Classical Heisenberg spins on the trillium lattice, with J₁ and J₂

The infinite trillium lattice has sites (2,1,−1), (0,0,0), (−1,2,1), (1,−1,2), repeated with periods (4,0,0), (0,4,0) and (0,0,4), with metric R² = x² + y² + z². Each site has a classical unit vector S in three dimensions, and H = Σ J Sᵢ·Sⱼ, counting each pair once, with couplings labelled by symmetry class.

class | R² | example | pairs per site
1 | 6 | (2,1,−1) to (0,0,0) | 3
2 | 14 | (0,0,0) to (3,2,1) | 6

Bound the ground-state energy per site, E₀, for (J₁, J₂) = (2, 1), (−5, 2), (4, 1) and (5, 1).

Decimal bounds are rounded outwards (lower ones down, upper ones up). Gaps come from the printed bounds.

The Luttinger–Tisza method relaxes |S| = 1 on every site to ⟨|S|²⟩ = 1 on average. The energy is then a quadratic form in Fourier modes, so E₀ ≥ min λ(k), where λ is the lowest eigenvalue of Λ = ½ Σ J e^(ik·r), summed over the separations r from one sublattice to another. Here k·r = ux + vy + wz, and the sublattices are those of (0,0,0), (1,−1,2), (2,1,−1) and (−1,2,1). The nonzero upper entries are
Λ₁₂ = (1/2)J₁(e^(i(u−v+2w)) + e^(i(u−v−2w))) + (1/2)J₂(e^(i(u+3v+2w)) + e^(i(u+3v−2w)) + e^(i(−3u−v+2w)) + e^(i(−3u−v−2w)))
Λ₁₃ = (1/2)J₁(e^(i(2u+v−w)) + e^(i(−2u+v−w))) + (1/2)J₂(e^(i(2u+v+3w)) + e^(i(2u−3v−w)) + e^(i(−2u+v+3w)) + e^(i(−2u−3v−w)))
Λ₁₄ = (1/2)J₁(e^(i(−u+2v+w)) + e^(i(−u−2v+w))) + (1/2)J₂(e^(i(3u+2v+w)) + e^(i(3u−2v+w)) + e^(i(−u+2v−3w)) + e^(i(−u−2v−3w)))
Λ₂₃ = (1/2)J₁(e^(i(u+2v+w)) + e^(i(u−2v+w))) + (1/2)J₂(e^(i(u+2v−3w)) + e^(i(u−2v−3w)) + e^(i(−3u+2v+w)) + e^(i(−3u−2v+w)))
Λ₂₄ = (1/2)J₁(e^(i(2u−v−w)) + e^(i(−2u−v−w))) + (1/2)J₂(e^(i(2u+3v−w)) + e^(i(2u−v+3w)) + e^(i(−2u+3v−w)) + e^(i(−2u−v+3w)))
Λ₃₄ = (1/2)J₁(e^(i(u+v+2w)) + e^(i(u+v−2w))) + (1/2)J₂(e^(i(u−3v+2w)) + e^(i(u−3v−2w)) + e^(i(−3u+v+2w)) + e^(i(−3u+v−2w)))

Symmetric points of the zone, with some exact eigenvalues, are:
k₁ = (0°, 0°, 0°): −J₁ − 2J₂ (×3), 3J₁ + 6J₂
k₂ = (45°, 0°, 0°)
k₃ = (45°, 45°, 0°): J₁ − 2J₂ (×2), 2J₂ − J₁ (×2)
k₄ = (45°, 45°, 45°): 0 (×4)

For (2, 1), in terms of each class's mean C = ⟨Sᵢ·Sⱼ⟩, the energy per site is E = 6C₁ + 6C₂ ≥ −12. A squared sum of the spins a, b, c, … of a cluster is never negative, and averaging it over the cluster's symmetry images constrains these means. Brackets give the classes of its pairs. Elaborate squares can do better than simple ones, but are listed only where they match the best bound from λ.
On the tetrahedron a (0,0,0), b (3,2,1), c (1,3,2), d (2,1,3) [bc, bd, cd in class 1; ab, ac, ad in 2], ⟨|a + b + c + d|²⟩ = 4 + 6C₁ + 6C₂, so L₁ = 2 + 3C₁ + 3C₂ ≥ 0. So E + 4 = 2L₁ ≥ 0.
In floating point, λ = −4, −2.8284, 0, 0 at the symmetric points. The least found is −4, at k₁.
Collinear spins at azimuth k·r + φ on the site at r (one φ for each sublattice), with k = (0°, 0°, 0°), φ = (0°, 180°, 180°, 0°), all at polar angle 90° (as whenever none is given), have C = (−1/3, −1/3) and E = −4. So E₀ = −4. Relative to the size of the upper bound, the gaps were 200% (bonds) and 0 (squares). The lower bound used only ⟨|S|²⟩ = 1, so it holds for every mode. The uniform mode has eigenvalue 12, so at magnetization M, E ≥ −4 + 16M², and a field h ≥ 32, which adds −hM, saturates the spins.

For (−5, 2), E = −15C₁ + 12C₂ ≥ −27.
On the tetrahedron a (2,1,−1), b (0,0,0), c (−1,2,1), d (1,−1,2) [ab, bc, bd in 1; ac, ad, cd in 2], L₂ = ⟨|a − 2b + c + d|²⟩ = 7 − 12C₁ + 6C₂ ≥ 0.
On the sites of L₂, ⟨|a − b + c + d|²⟩ = 4 − 6C₁ + 6C₂, so L₃ = 2 − 3C₁ + 3C₂ ≥ 0. So E + 19/2 = (1/2)L₂ + 3L₃ ≥ 0.
Here λ = −3, −7.0711, −9, 0 at the symmetric points. The least found is −9, at k₃. A grid of N steps along each reciprocal period misses at most B(2π/N)²/8, where B sums bounds on Λ's second derivatives in those phases. With B = 129/8, the grids N = 8, 64, 8192 (refined only where needed, in interval arithmetic) each have the least λ = −9, and so prove E₀ ≥ −10.3, −9.020, −9.0001, in 2 s.
Coplanar spins with k = (0°, 45°, −45°), φ = (0°, 180°, −90°, 180°) have C = (1/3, −1/3) and E = −9. So −9.0001 ≤ E₀ ≤ −9. The gaps were 200% (bonds), 5.6% (squares) and 0.0011% (Luttinger–Tisza, all from the grid and rounding).

For (4, 1), E = 12C₁ + 6C₂ ≥ −18.
On (−2,1,−1), (0,0,0), (−1,2,1) [all pairs in class 1], ⟨|a + b + c|²⟩ = 3 + 6C₁, so L₄ = 1 + 2C₁ ≥ 0. So E + 7 = 2L₁ + 3L₄ ≥ 0.
Here λ = −6, −5.6569, −2, 0 at the symmetric points. The least found is −6.4641, at k = (7.5°, 7.5°, 7.5°). With B = 39/4, the grids N = 8, 64, 8192 have the least λ = −6.4414, −6.4635, −6.4641, and so prove E₀ ≥ −7.20, −6.476, −6.4642, in 4 s. The eigenvector there would need |S|² = (0, 4/3, 4/3, 4/3) on the sublattices.
Coplanar spins with k = (0°, 0°, 12.2°), φ = (0°, 180°, −90°, 90°) have C = (−0.4444444, −0.1752612) and E ≤ −6.3849. So −6.4642 ≤ E₀ ≤ −6.3849. The gaps were 182% (bonds), 9.6% (squares) and 1.2% (Luttinger–Tisza).

For (5, 1), E = 15C₁ + 6C₂ ≥ −21. Better, E + 17/2 = 2L₁ + (9/2)L₄ ≥ 0.
Here λ = −7, −7.0711, −3, 0 at the symmetric points. The least found is −7.8589, at k = (9.1°, 9.1°, 9.1°). With B = 87/8, the grids N = 8, 64, 8192 have the least λ = −7.8526, −7.8580, −7.858899, and so prove E₀ ≥ −8.70, −7.872, −7.8589, in 6 s. The eigenvector there would need |S|² = (0, 4/3, 4/3, 4/3) on the sublattices.
Coplanar spins with k = (16.4°, 0°, 0°), φ = (0°, 90°, 180°, −90°) have C = (−0.4684, −0.1220) and E ≤ −7.7580. So −7.8589 ≤ E₀ ≤ −7.7580. The gaps were 171% (bonds), 9.6% (squares) and 1.3% (Luttinger–Tisza).